Weighted cluster bounds for the Hubbard model with correlated hopping on a chain with pentagons and three sites per cell at n = 10/9

Spin-½ electrons move on an infinite one-dimensional lattice with sites A, B and C in each cell. Each cell's bonds, with the far end's cell offset in brackets, are of three types:
  α: A–B
  β: B–C, C–B(1)
  γ: A–A(1)
Coordination numbers are 3 for A and B, and 2 for C.

  H = Σ_bonds [−t T_ij + κ(X_ij + X_ji)] + Σ_sites U d_i,

with T_ij = Σ_σ (c†_iσ c_jσ + h.c.), n_i = n_i↑ + n_i↓, d_i = n_i↑ n_i↓ and X_ij = Σ_σ (c†_iσ c_jσ + h.c.) n_i,−σ. Here t = 1, κ = 0.2 and U = 2. There are n = 10/9 electrons per site, or 10/3 per cell, and e is the ground-state energy per site. How well do clusters of 2 to 8 sites bound e from below?

Bounds are rounded outwards (lower ones down, upper ones up), and levels are rounded down unless marked “about”. Unless stated otherwise, gaps and percentages come from the printed numbers.

Single bonds. Sharing each site's terms equally among its bonds writes H − μ Σ n_i, with μ = 3.5, as a sum of two-site operators h.
  α, 1 per cell (1 = A, 2 = B): h = −T_12 + 0.2(X_12 + X_21) + (2/3)(d_1 + d_2) − (7/6)(n_1 + n_2). With N = 0 to 4 electrons the lowest levels are 0, −13/6, −2 − (1/15)√601 ≥ −3.6344, −103/30 and −10/3.
  β, 2 per cell (1 = B, 2 = C): h = −T_12 + 0.2(X_12 + X_21) + (2/3) d_1 + d_2 − (7/6) n_1 − 1.75 n_2. The levels are 0, −2.5, −4.1848, −85/24 − 0.025√601 ≥ −4.1546 and −25/6.
  γ, 1 per cell (1 = A, 2 = A): the same h as α.
A cell has ⟨Σ n_i⟩ = 10/3, so e ≥ [−3.6344 + 2 × (−4.1848) − 3.6344 + 3.5 × 10/3]/3 ≥ −1.3240.

Upper bounds come from trial states. Uncorrelated sites, filled at random so as to minimize just the on-site terms, have energy 2/9. A Hartree–Fock state (local spins up to 0.22, a net spin of 0.06 per site) gives e ≤ −0.4856. Matrix-product states of bond dimension 16, 40 and 100 give e ≤ −0.5134, −0.5318 and −0.5397. A gap is the distance from a lower bound to −0.5397, relative to the energy 2/9 + 0.5397 ≈ 0.7619 gained over the uncorrelated sites.

Anderson's clusters. Averaging a ground state over the lattice's symmetries keeps its energy and gives equivalent terms equal means. So if a cluster operator h has the same total coefficient, for each type of term, as one cell of H − μ Σ n_i, then 3e − (10/3)μ = ⟨h⟩, which is at least the lowest level λ of h over all sectors of particle number and Sᶻ. Each bound has its own best μ, and a cluster's means refer to a mixture of the lowest states of h with the right density. Several clusters (I, II, …) may share h, and then their λ add. In equal sharing, each of them counts once for every symmetric copy that it has per cell. The table gives the lower bound on e when each total is shared equally, and when the shares are optimized. Sites are named by position, so B1 is site B of cell 1.
row | sites | shape | bonds | largest sector | equal weights | optimized | gap | seconds
(a) | A0 B0 C0; A0 B0 A1 | path; path | 1α 1β; 1α 1γ | 9 | −1.1422 | −1.0205 | 63% | 0.2
(b) | A0 B0 C0 A1 | path | 1α 1β 1γ | 36 | −0.9607 | −0.9582 | 55% | <0.1
(c) | A0 B0 C0 A1 B1 | 5-ring | 2α 2β 1γ | 100 | −0.8056 | −0.8056 | 35% | <0.1
(d) | A0 C0 A1 B1 C1 | tree | 1α 2β 1γ | 100 | −0.7998 | −0.7976 | 34% | 0.1
(e) | A0 B0 C0 A1 B1 C1 | 5-ring, one dangling site | 2α 3β 1γ | 400 | −0.7713 | −0.7455 | 27% | 0.6
(f) | A0 C0 A1 B1 C1 A2 | tree | 1α 2β 2γ | 400 | −0.6893 | −0.6673 | 17% | 0.3
(g) | C0 A1 B1 C1 A2 B2 C2 | 5-ring, two dangling sites | 2α 4β 1γ | 1225 | −0.7489 | −0.7355 | 26% | 0.9
(h) | A0 B0 C0 A1 B1 C1 A2 B2 | two 5-rings | 3α 4β 2γ | 4900 | −0.6633 | −0.6164 | 10% | 9
With equal weights (g) loses to some smaller cluster. At equal size, optimized (d) beats (c) and (f) beats (e) despite having fewer bonds.

Number the sites as listed, from 1. Row (a) has bonds α 12, β 23 in I and α 12, γ 13 in II. Its optimized weights, at μ = 2.41, round to
  h on I = −0.58 T_12 − 2 T_23 − 0.14 X_12 + 0.26 X_21 + 0.4 X_23 + 0.4 X_32 + 0.1 d_1 + 1.95 d_2 + 2 d_3 + 0.11 n_1 − 2.47 n_2 − 2.41 n_3.
  h on II = −0.42 T_12 − T_13 + 0.34 X_12 − 0.06 X_21 + 0.61 X_13 − 0.21 X_31 + 1.84 d_1 + 0.06 d_3 + 0.05 d_2 − 2.34 n_1 − 0.18 n_3 + 0.06 n_2.
With 0, 1, 2, … electrons the lowest levels are about 0.00, −4.48, −7.321, −7.326, −7.331, −6.38, −5.49 on I; 0.00, −2.79, −3.770, −3.769, −3.764, −3.32, −2.97 on II. The proved minima give e ≥ [−7.3313 − 3.7700 + 2.41 × 10/3]/3 ≥ −1.0227. A separate certificate, not shown, has less rounded coefficients, and its own minima over all particle numbers give −1.0205.

Row (b) has bonds α 12, β 23, γ 14. Its optimized weights, at μ = 2.72, round to
  h = −T_12 − 2 T_23 − T_14 + 0.2 X_12 + 0.2 X_21 + 0.4 X_23 + 0.4 X_32 + 0.37 X_14 + 0.03 X_41 + 1.66 d_1 + 0.34 d_4 + 2 d_2 + 2 d_3 − 1.98 n_1 − 0.74 n_4 − 2.72 n_2 − 2.72 n_3.
The levels are about 0.00, −4.91, −8.46, −10.60, −11.942, −11.940, −11.87, −11.06, −10.32. The proved minimum gives e ≥ [−11.9425 + 2.72 × 10/3]/3 ≥ −0.9587. A separate certificate with less rounded coefficients gives −0.9582.

Row (d) has bonds α 34, β 24 45, γ 13. Its optimized weights, at μ = 1.82, round to
  h = −T_34 − 2(T_24 + T_45)/2 − T_13 + 0.2 X_34 + 0.2 X_43 + 0.4(X_42 + X_45)/2 + 0.4(X_24 + X_54)/2 + 0.02 X_13 + 0.38 X_31 + 0.36 d_1 + 1.64 d_3 + 2 d_4 + 2(d_2 + d_5)/2 − 0.31 n_1 − 1.51 n_3 − 1.82 n_4 − 1.82(n_2 + n_5)/2.
The levels are about 0.00, −3.32, −5.76, −7.06, −7.94, −8.459, −8.459, −7.96, −7.41, −6.17, −4.92. The proved minimum gives e ≥ [−8.4595 + 1.82 × 10/3]/3 ≥ −0.7977. A separate certificate with less rounded coefficients gives −0.7976.

Row (f) has bonds α 34, β 24 45, γ 13 36. In its certificate, at μ = 1.83, h is the sum over rows of the coefficient times the average of the operators.
operators | equal share | mean at equal shares (uncertified) | optimized coefficient, rounded
d_i on A, total 2:
  d_1, d_6 | 2/3 | 0.26 | 0.15
  d_3 | 1/3 | 0.18 | 1.85
X_ij on γ bonds, total 0.4:
  X_13, X_63 | 1/2 | 0.74 | −0.17
  X_31, X_36 | 1/2 | 0.58 | 0.57
n_i on A, total −1.83:
  n_1, n_6 | 2/3 | 1.19 | 0.01
  n_3 | 1/3 | 0.96 | −1.84
The terms that leave no choice add −T_34 − 2(T_24 + T_45)/2 − (T_13 + T_36)/2 + 2 d_4 + 2(d_2 + d_5)/2 + 0.2 X_34 + 0.2 X_43 + 0.4(X_42 + X_45)/2 + 0.4(X_24 + X_54)/2 − 1.83 n_4 − 1.83(n_2 + n_5)/2.
The levels are about 0.00, −3.37, −5.82, −7.04, −7.66, −8.070, −8.102, −8.102, −8.101, −7.72, −7.32, −6.16, −4.98. The proved minimum gives e ≥ [−8.1024 + 1.83 × 10/3]/3 ≥ −0.6675. A separate certificate with less rounded coefficients gives −0.6673. Equal weights let ⟨n_1⟩ exceed ⟨n_3⟩ by 0.23, and the optimum brings both to about 1.13.

Reweighting (f) gains 0.0220, or 15% of its gap at equal weights. By the unrounded bounds of separate runs, reweighting only n_i gives 13% of that gain, only X_ij gives 10% and only d_i gives 3%. Reweighting all but n_i gives 20%, all but X_ij gives 78% and all but d_i gives 15%.

The gap 0.1276 of (f) splits among the terms of H by the difference of their uncertified means:
term | coefficient per site | mean in the bound | in the best trial state | part of the gap
T_ij on α bonds | −1/3 | 0.817 | 0.910 | −0.031
T_ij on β bonds | −2/3 | 1.220 | 1.046 | 0.116
T_ij on γ bonds | −1/3 | 1.214 | 0.968 | 0.082
d_i on A | 2/3 | 0.259 | 0.251 | −0.005
d_i on B | 2/3 | 0.227 | 0.251 | 0.016
d_i on C | 2/3 | 0.243 | 0.220 | −0.015
X_ij on α bonds with i on A | 1/15 | 0.482 | 0.514 | 0.002
X_ij on α bonds with i on B | 1/15 | 0.435 | 0.520 | 0.006
X_ij on β bonds with i on B | 2/15 | 0.664 | 0.592 | −0.010
X_ij on β bonds with i on C | 2/15 | 0.701 | 0.603 | −0.013
X_ij on γ bonds | 2/15 | 0.702 | 0.552 | −0.020

Result: −0.6164 ≤ e ≤ −0.5397, a gap of 10%. The lower bound comes from row (h), by a separate certificate that is not shown. The best mean-field energy found, −0.4856, is too high by 0.0541 to 0.1308.